Twelve s and d bosons between the U(5) and O(6) limits: the lowest L = 6 level

In the interacting boson model of a nucleus, twelve bosons occupy one s and five d states. With n_d the number of d bosons, d̃_m = (−1)^m d_(−m) and T_k = [d† × d̃] coupled to rank k,
H = 25 n_d − Q·Q, Q = d†s + s†d̃,
in units of the quadrupole strength. Bound E, the lowest energy with angular momentum L = 6.

After allowing for any numerical error, bounds are rounded outwards (lower ones down, upper ones up), and gaps come from the printed numbers. In the pair matrices, diagonal elements are rounded down, and the others away from zero.

Q is a generator of O(6), and Q·Q = σ(σ + 4) − τ(τ + 3) in the labels of O(6) and O(5). So at L = 6, H = f − σ(σ + 4), with f = 25 n_d + τ(τ + 3), and E is at least the sum of the parts' minima. This L allows τ = 3, 4, 5, 6, 7, … with n_d = τ, τ + 2, …, and f is least at n_d = 3, τ = 3. With σ ≤ 12, E ≥ 93 − 192 ≥ −99.00. The two parts both conserve τ, and together are tridiagonal in n_d, since σ(σ + 4) = 12·16 − P†P with P = d̃·d̃ − s². At τ = 3 the diagonal is (−27, 15, 73, 147, 237) and the off-diagonal −(√1584, √2184, √1800, √816), with no eigenvalue below −56.61. Next, τ = 4 has none below −32.02, τ = 5 none below −3.68 and τ = 6 none below 28.23, nor do the remaining τ. So E ≥ −56.61, which is sharp up to rounding, as these matrices are all of H.

H is also a sum over 66 pairs, once one-body terms are shared among 11 partners. On the pair states (s², d²) of spin 0, (sd, d²) of spin 2 and d² of spin 4, the pair Hamiltonian, rounded so that its lowest eigenvalues can only fall, is [−0.9091, −4.4722; −4.4722, 4.3636], [−0.2728, 0; 0, 4.3636] and 4.3636, with lowest eigenvalues ≥ −3.4642, −0.2728 and 4.3636. So E ≥ 66·(−3.4642) ≥ −228.64. Fixing ⟨L·L⟩ = 42 gives −119.66. That optimum is no state, since its unrounded moments give ⟨|d†s − s†d̃|²⟩ ≈ −90 and ⟨T₃·T₃⟩ ≈ −7.4.

Squares of one-body operators can't be negative, so they can be subtracted from H first, as can any multiple of L·L − 42, which vanishes in this sector. The best choice, rounded, is O₁†·O₁ + 0.65 (L·L − 42), with O₁ = −0.5 d†s + 0.8 s†d̃. The pair matrices become [−0.7228, −2.6833; −2.6833, 11.7518], [−1.2755, 0; 0, 7.8518] and −1.2482, with lowest eigenvalues ≥ −1.2755, −1.2755 and −1.2482. So E ≥ 66·(−1.2755) ≥ −84.19. Unrounded, the bound is −83.96. Reoptimized, it falls to −99.49 without the squares of rank 2, while any other one kind can be left out to these digits.

The lowest L = 6 states of the three symmetry limits, and diagonalization (243 states), give upper bounds. The relaxations' moments are uncertified.
source | bound on E | ⟨n_d⟩ | ⟨n_d²⟩ | ⟨Q·Q⟩
U(5) vibrator | ≤ −26.99 | 3.00 | 9.00 | 102.00
O(6) γ-soft rotor | ≤ −29.76 | 5.77 | 36.00 | 174.00
SU(3) rotor | ≤ 52.01 | 7.96 | 65.89 | 146.91
diagonalization | ≤ −56.60 | 3.89 | 16.59 | 153.88
with squares (40 ms) | ≥ −83.96 | 3.04 | 17.69 | 160.00
pairs and L·L (20 ms) | ≥ −119.66 | 2.75 | 32.96 | 188.33
So −56.61 ≤ E ≤ −56.60, with the lower bound from the tridiagonal matrices. Relative to the quadrupole energy 153.88, the gaps are 28% for the separate Casimirs, 41% for pairs with ⟨L·L⟩ fixed and 18% with squares. Those last two fix only the mean of L·L, and mixing 7/100 of the true L = 24 level into the L = 0 one meets that at the energy (7/100)·288.00 + (93/100)·(−105.07) ≈ −77.56, which no positivity condition could exclude.

Two lower bounds and the upper bound, for even L up to 8:
L | tridiagonal | with squares | E ≤
0 | −105.08 | −105.90 | −105.07
2 | −93.52 | −103.30 | −93.51
4 | −77.22 | −97.23 | −77.21
6 | −56.61 | −83.96 | −56.60
8 | −32.02 | −64.39 | −32.01
E(2) − E(0) lies between 11.55 and 11.57, and the ratio [E(4) − E(0)]/[E(2) − E(0)] between 2.40 and 2.42, which excludes a harmonic vibrator's 2 and a rigid rotor's 10/3.